Finite-size gap criteria for a qutrit chain with a matrix-product ground state

On an infinite chain with the states |0⟩, |1⟩, |2⟩, Ω has amplitudes ⋯A(s₁)A(s₂)⋯, where
A(0) = [[2,0], [0,1]]
A(1) = [[0,1], [2,0]]
A(2) = [[1,2], [0,1]]
In H = Σhᵢ, each h projects 2 adjacent sites on the kernel of their density matrix in Ω. Bound the bulk gap Δ.

All bounds are rounded outwards (lower ones down, upper ones up). The percentage width comes from the printed bounds.

The entries of A(s₁)A(s₂) give the 2-site states that occur in Ω:
(1,1): 4|00⟩ + 2|02⟩ + 2|11⟩ + 2|20⟩ + 4|21⟩ + |22⟩
(1,2): 2|01⟩ + 4|02⟩ + |10⟩ + |12⟩ + 2|20⟩ + |21⟩ + 4|22⟩
(2,1): 2|01⟩ + 4|10⟩ + 2|12⟩ + 2|21⟩
(2,2): |00⟩ + |02⟩ + 2|11⟩ + 4|12⟩ + |20⟩ + |22⟩
They span 4 of 9 dimensions. Products of length 2 span all 2×2 matrices and 3 sites have exactly 4 zero-energy states. So on any longer stretch those differ only by their end indices, and Ω is the infinite chain's only one. The range of h is the orthogonal complement, spanned by these vectors:
|00⟩ − |01⟩ + |10⟩ − |11⟩ + |20⟩ − |21⟩
|00⟩ − |02⟩ − 2|20⟩ + 2|22⟩
2|01⟩ − |02⟩ + 2|11⟩ − |12⟩ + |20⟩ − |21⟩
|00⟩ + 3|01⟩ + |02⟩ − |10⟩ − |21⟩ − 2|22⟩
2|01⟩ − 2|02⟩ − 2|10⟩ − 2|11⟩ + |12⟩ + 2|20⟩ + |21⟩

H² is H plus anticommutators, and only those of overlapping terms can be negative. Projectors obey {h₁,h₂} ≥ −c(h₁ + h₂), where c² is the largest eigenvalue x < 1 of h₁h₂. Its distinct blocks with such an x above 0:
On the 27 states connected to |000⟩ h₁ and h₂ have ranks 15 and 15; x = 0.555
So c ≤ 0.745: H² ≥ (1 − 2c)H has coefficient −0.49 and fails.

Finite-size criteria. Let εₘ be the least nonzero level of m consecutive terms. Here ε₅ ≥ 0.1549, so for weights wⱼ the translates of (Σwⱼhⱼ)² sum to at least ε₅(Σwⱼ)²H/5, by Cauchy–Schwarz. That sum counts the products of terms n apart with weight qₙ = Σwⱼwⱼ₊ₙ. Compared with q₁H², it lacks only products of commuting terms, which are ≥ 0, and h² = h bounds its excess.
Knabe's flat weights: w = (1, 1, 1, 1, 1), q = (5, 4, 3, 2, 1), so 4H² + H ≥ (5²/5)·0.1549H, which is empty unless ε₅ > 1/5.
Gosset and Mozgunov's j(m + 1 − j): w = (5, 8, 9, 8, 5), q = (259, 224, 154, 80, 25), so 224H² + 35H ≥ (35²/5)·0.1549H, and Δ ≥ 0.0131.

The transfer map E(X) = ΣA(s)XA(s)ᵀ is [[5,2,2,5], [0,3,2,2], [0,2,3,2], [4,0,0,2]] on X₁₁,X₁₂,X₂₁,X₂₂. From (x − 1)(x − 9)(x² − 3x − 2) = 0 its top eigenvalue is λ = 9, with left eigenvector L = [[2,1], [1,2]] and right R = [[7,2], [2,4]]. The next in modulus is 3.56, so the correlation length is 1.08.

One site has density matrix [[12,8,11], [8,12,9], [11,9,15]]/39. A single mode Σₓe^(ikx)(Oₓ − ⟨O⟩)Ω is orthogonal to Ω, so Δ is at most its energy f/S, where f and S are the Fourier sums over all x of ⟨O₀†HOₓ⟩ and of the connected Cₓ = ⟨O₀†Oₓ⟩. Cₓ and S come from unrounded values:
O | ⟨O⟩ | C₀, C₁, C₂ | f | k | S | Δ ≤
|0⟩⟨0| | 4/13 | 36/169, 0.0231, −0.00182 | 0.3445 + 0.05059 cos k | 0 | 0.2553 | 1.55
|0⟩⟨1| | 8/39 | 404/1521, 0.0282, 0.0183 | 0.398 − 0.0103 cos k | 0 | 0.381 | 1.02
|0⟩⟨2| | 11/39 | 464/1521, 0.0192, 0.000430 | 0.477 + 0.0275 cos k | 0 | 0.344 | 1.47
|1⟩⟨0| | 8/39 | 404/1521, 0.0282, 0.0183 | 0.2483 − 0.009141 cos k | 0 | 0.3811 | 0.628
|1⟩⟨1| | 4/13 | 36/169, −0.0453, 0.00325 | 0.1947 − 0.03967 cos k | π | 148/477 | 0.756
|1⟩⟨2| | 3/13 | 56/169, 0.0531, 0.0136 | 0.3880 + 0.06116 cos k | 0 | 0.4797 | 0.937
|2⟩⟨0| | 11/39 | 347/1521, 0.0192, 0.000430 | 0.220 − 0.0425 cos k | 0 | 0.267 | 0.665
|2⟩⟨1| | 3/13 | 43/169, 0.0531, 0.0136 | 0.2435 − 0.002187 cos k | 0 | 0.4028 | 0.600
|2⟩⟨2| | 5/13 | 40/169, −0.0444, 0.00286 | 0.236 − 0.0364 cos k | π | 0.332 | 0.821
Optimizing a plane wave of one tensor B that replaces the A's on 1, 2, 3, 4, 5 sites (8, 24, 72, 216, 648 parameters, 2 s) gives Δ ≤ 0.169, 0.166, 0.165, 0.165, 0.165 at k = 0.

The lower bounds from each length follow, except Knabe's, which is never positive. A semidefinite program also finds a γ for which H² − γH splits into positive m-term pieces and positive distant products, so Δ ≥ γ.
m | largest matrix | εₘ ≥ | Gosset–Mozgunov | unknowns in the program | γ | seconds
2 | 27 | 0.2553 | none | 15 | 0.0162 | 0.02
3 | 81 | 0.1887 | none | 276 | 0.133 | 0.1
4 | 243 | 0.1639 | none | 3003 | 0.154 | 7
5 | 729 | 0.1549 | 0.0131 | – | not run | 0.4

So 0.154 ≤ Δ ≤ 0.165, a width of 6.7% of the upper bound.

Multiplying A(1) by t and rebuilding h gives these brackets, from γ on 3 terms and B on 4 sites:
t | correlation length | Δ
1/3 | 1.35 | 0.0893 to 0.138
1/2 | 1.04 | 0.146 to 0.171
1 | 1.08 | 0.133 to 0.165
2 | 1.97 | 0.0268 to 0.0684
3 | 3.38 | 0 to 0.0242